One proton and nine neutrons in the 0h11/2 shell with a delta force: bounds on the lowest I = 14, T = 4 level

One proton and nine neutrons occupy one j = 11/2 orbit, a finite basis of 24 states. In MeV,
H = −2 n₀ − 2.04 n₁ − 0.49 n₂ − 0.85 n₃ − 0.26 n₄ − 0.64 n₅ − 0.16 n₆ − 0.61 n₇ − 0.11 n₈ − 0.71 n₉ − 0.06 n₁₀ − 1.32 n₁₁,
where n_J counts the pairs of angular momentum J = 0, …, 11 (isospin 1 for even J, 0 for odd). The pair energies are those of an attractive contact force whose spin-triplet strength is 2 times its singlet strength, scaled and rounded. Bound E, the lowest of the five levels with total spin I = 14 and isospin T = 4.

Bounds are rounded outwards (lower ones down, upper ones up), and the certificate's collected terms down. Gaps and percentages come from the printed numbers.

⟨H⟩ depends only on the mean n_J ≥ 0, so minimizing it under any conditions that every state obeys bounds E from below. There are 10·9/2 = 45 pairs, so E ≥ 45·(−2.04) = −91.8. Written as a sum over pairs, T² fixes Y = n₀ + n₂ + n₄ + n₆ + n₈ + n₁₀ at T(T + 1)/2 + 3·10·8/8 = 40. Likewise I² fixes X = 2 n₁ + 6 n₂ + 12 n₃ + 20 n₄ + 30 n₅ + 42 n₆ + 56 n₇ + 72 n₈ + 90 n₉ + 110 n₁₀ + 132 n₁₁ at I(I + 1) + 10·8·j(j + 1) = 210 + 2860 = 3070. These sum rules give −44.10, at n₀ = 199/11, n₁₀ = 241/11 and n₁₁ = 5.

The square of the rank-k multipole operator (k = 2, …, 11) can't be negative. Recoupled into pairs, it is G_k = 10 + 2 Σ R_k(J) n_J ≥ 0, with R_k(J) = −12(−1)^J{11/2 11/2 J; 11/2 11/2 k} (a 6j symbol). The isovector one (k ≥ 1) is G′_k = 30 + 2 (Σ_(J even) − 3 Σ_(J odd)) R_k(J) n_J ≥ 0. The SO(5) quasi-spin Casimir gives n₀ = [(10 − v)(20 − v)/4 + t(t + 1) − 20]/12 at seniority v and reduced isospin t. State counting allows (v, t) = (4, 2) and (4, 1), with n₀ = 5/6 and 1/2, so 1/2 ≤ n₀ ≤ 5/6.

Of these 23 inequalities the minimum violates twelve. Each step imposes the violated one that raises the bound most. Only the closest runners-up are named, and bounds come from the unrounded minima.
1. Imposing n₀ ≤ 5/6 gives E ≥ −19.38, at n₀ = 5/6, n₁ = 5, n₂ ≈ 12.00 and n₁₀ ≈ 27.16. In its place, G₃ (which was −41) would give −25.73, G₅ (which was −40) would give −27.12 and G₇ (which was −29) would give −29.60.
2. G₃ = 10 − (6006 n₀ + 4998 n₁ + 3198 n₂ + 1006 n₃ − 1058 n₄ − 2450 n₅ − 2730 n₆ − 1722 n₇ + 294 n₈ + 2358 n₉ + 2574 n₁₀ − 2178 n₁₁)/3003 is −36 there. Imposing G₃ ≥ 0 gives E ≥ −16.05, at n₀ = 5/6, n₂ ≈ 9.52, n₆ ≈ 13.36, n₁₀ ≈ 16.29 and n₁₁ = 5. In its place, G₅ (which was −15) would give −17.82, G′₁₁ (which was −12) would give −18.79 and G′₄ (which was −9.5) would give −19.04.
3. G₅ = 10 − (14586 n₀ + 8466 n₁ − 102 n₂ − 5950 n₃ − 5695 n₄ − 307 n₅ + 4953 n₆ + 4269 n₇ − 2445 n₈ − 5625 n₉ + 4851 n₁₀ − 1089 n₁₁)/7293 is −10.7 there. Imposing G₅ ≥ 0 gives E ≥ −15.74, at n₀ = 5/6, n₂ ≈ 8.64, n₆ = 430/51, n₈ ≈ 11.22, n₁₀ ≈ 10.88 and n₁₁ = 5. In its place, G₈ (which was −5.9) would give −15.96.
4. G₁₁ = 10 − (1352078 n₀ − 1144066 n₁ + 817190 n₂ − 490314 n₃ + 245157 n₄ − 100947 n₅ + 33649 n₆ − 8855 n₇ + 1771 n₈ − 253 n₉ + 23 n₁₀ − n₁₁)/676039 is −2.56 there. Imposing G₁₁ ≥ 0 gives E ≥ −15.68, at n₀ = 5/6, n₁ ≈ 0.589, n₂ ≈ 7.35, n₆ ≈ 8.37, n₈ ≈ 12.87, n₁₀ ≈ 10.59 and n₁₁ ≈ 4.41. In its place, G′₁ (which was −8.0) would give −15.69.
5. G₈ = 10 + (92378 n₀ − 646 n₁ − 47158 n₂ + 4522 n₃ + 36499 n₄ − 15485 n₅ − 25365 n₆ + 36411 n₇ − 22287 n₈ + 7681 n₉ − 1463 n₁₀ + 121 n₁₁)/46189 is −7.0 there. Imposing G₈ ≥ 0 gives E ≥ −15.66, at n₀ = 5/6, n₁ ≈ 0.589, n₂ ≈ 6.20, n₄ ≈ 3.94, n₆ ≈ 7.65, n₈ ≈ 7.93, n₁₀ ≈ 13.44 and n₁₁ ≈ 4.41.
Now all 23 hold. For a certificate, subtract the conditions with rounded multipliers, collect terms, and give all 45 pairs the lowest coefficient:
H ≥ H − 1.338 (5/6 − n₀) − 0.09301 G₃ − 0.02678 G₅ − 0.02178 G₁₁ − 0.003 G₈ − 1.514 (Y − 40) − 0.003842 (X − 3070)
≥ 69.7942 − 1.8989 n₀ − 1.8987 n₁ − 1.8990 n₂ − 0.9029 n₃ − 1.8990 n₄ − 0.8346 n₅ − 1.8990 n₆ − 0.8655 n₇ − 1.8990 n₈ − 1.0040 n₉ − 1.8990 n₁₀ − 1.8987 n₁₁
≥ 69.7942 − 45·1.8990 ≥ −15.67. The unrounded certificate, which isn't printed, proves the stronger −15.66.
Leaving out one group at a time, the linear program falls to −18.11 without the odd-rank G_k, to −17.47 without seniority and to −15.68 without the even-rank G_k, and can spare the G′_k.

Trial states in this sector bound E from above. One of greatest G₂, with n_J ≈ 0.51, 0.25, 3.14, 0.67, 5.21, 0.49, 7.44, 0.59, 9.93, 1.14, 13.76, 1.87, gives E ≤ −12.05. The best I = 14, T = 4 vector in 16 determinants (30 ms), with n_J ≈ 0.79, 0.45, 2.77, 0.18, 5.32, 0.42, 7.49, 0.74, 10.28, 1.36, 13.34, 1.86, gives E ≤ −12.65. The best vector's excess of 3.02 MeV over −15.67 comes from the certificate's terms (multiplier times value in the unrounded state), led by 0.895·1.36 for n₉ (40%), 1.0335·0.738 for n₇ (25%), 1.0644·0.419 for n₅ (15%), 0.09301·1.97 for G₃ (6%) and 0.9961·0.179 for n₃ (6%).

For O of the form a†a†a† (T1) or a†a†a (T2), the three-body terms of O†O + OO† ≥ 0 cancel, which leaves 61 matrix conditions on the n_J, of size ≤ 12. Step 5 violates 20, above all T2 at rank 13/2 and isospin 1/2. That one implies −21 n₀ + 75 n₁ − 31 n₂ + 113 n₃ − 7 n₄ + 61 n₅ − 7 n₆ + 40 n₇ + 5 n₈ + 7 n₉ + 19 n₁₀ − 50 n₁₁ ≥ 0, where step 5 has −172, and this cut alone gives −15.58. With all 61, a minimum (uncertified) has n_J ≈ 0.83, 0.86, 3.58, 0.03, 5.33, 0.29, 7.25, 0.26, 9.37, 0.77, 13.64, 2.79.
conditions | E ≥ | gap | time
sum rules | −44.10 | 1588% | <1 ms
linear program | −15.66 | 152% | 4 ms
+ T1 | −15.63 | 151% | 50 ms
+ T2 | −14.17 | 77% | 0.1 s
Gaps to the upper bound are shares of the 1.98 MeV spread of the pair energies. So −14.17 ≤ E ≤ −12.65 MeV, with the lower bound from the T2 row, whose own certificate isn't printed.

For 10 nucleons and I = 14, each isospin has its own value of Y, and so its own two lower bounds and upper bound:
T | levels | linear program | + T1, T2 | E ≤
0 | 367 | −28.46 | −25.91 | −23.54
1 | 649 | −27.79 | −25.08 | −22.67
2 | 324 | −25.54 | −22.73 | −20.77
3 | 73 | −22.15 | −19.15 | −17.28
4 | 5 | −15.66 | −14.17 | −12.65
The best trial state has T = 0, but these figures don't exclude T = 1 as the lowest.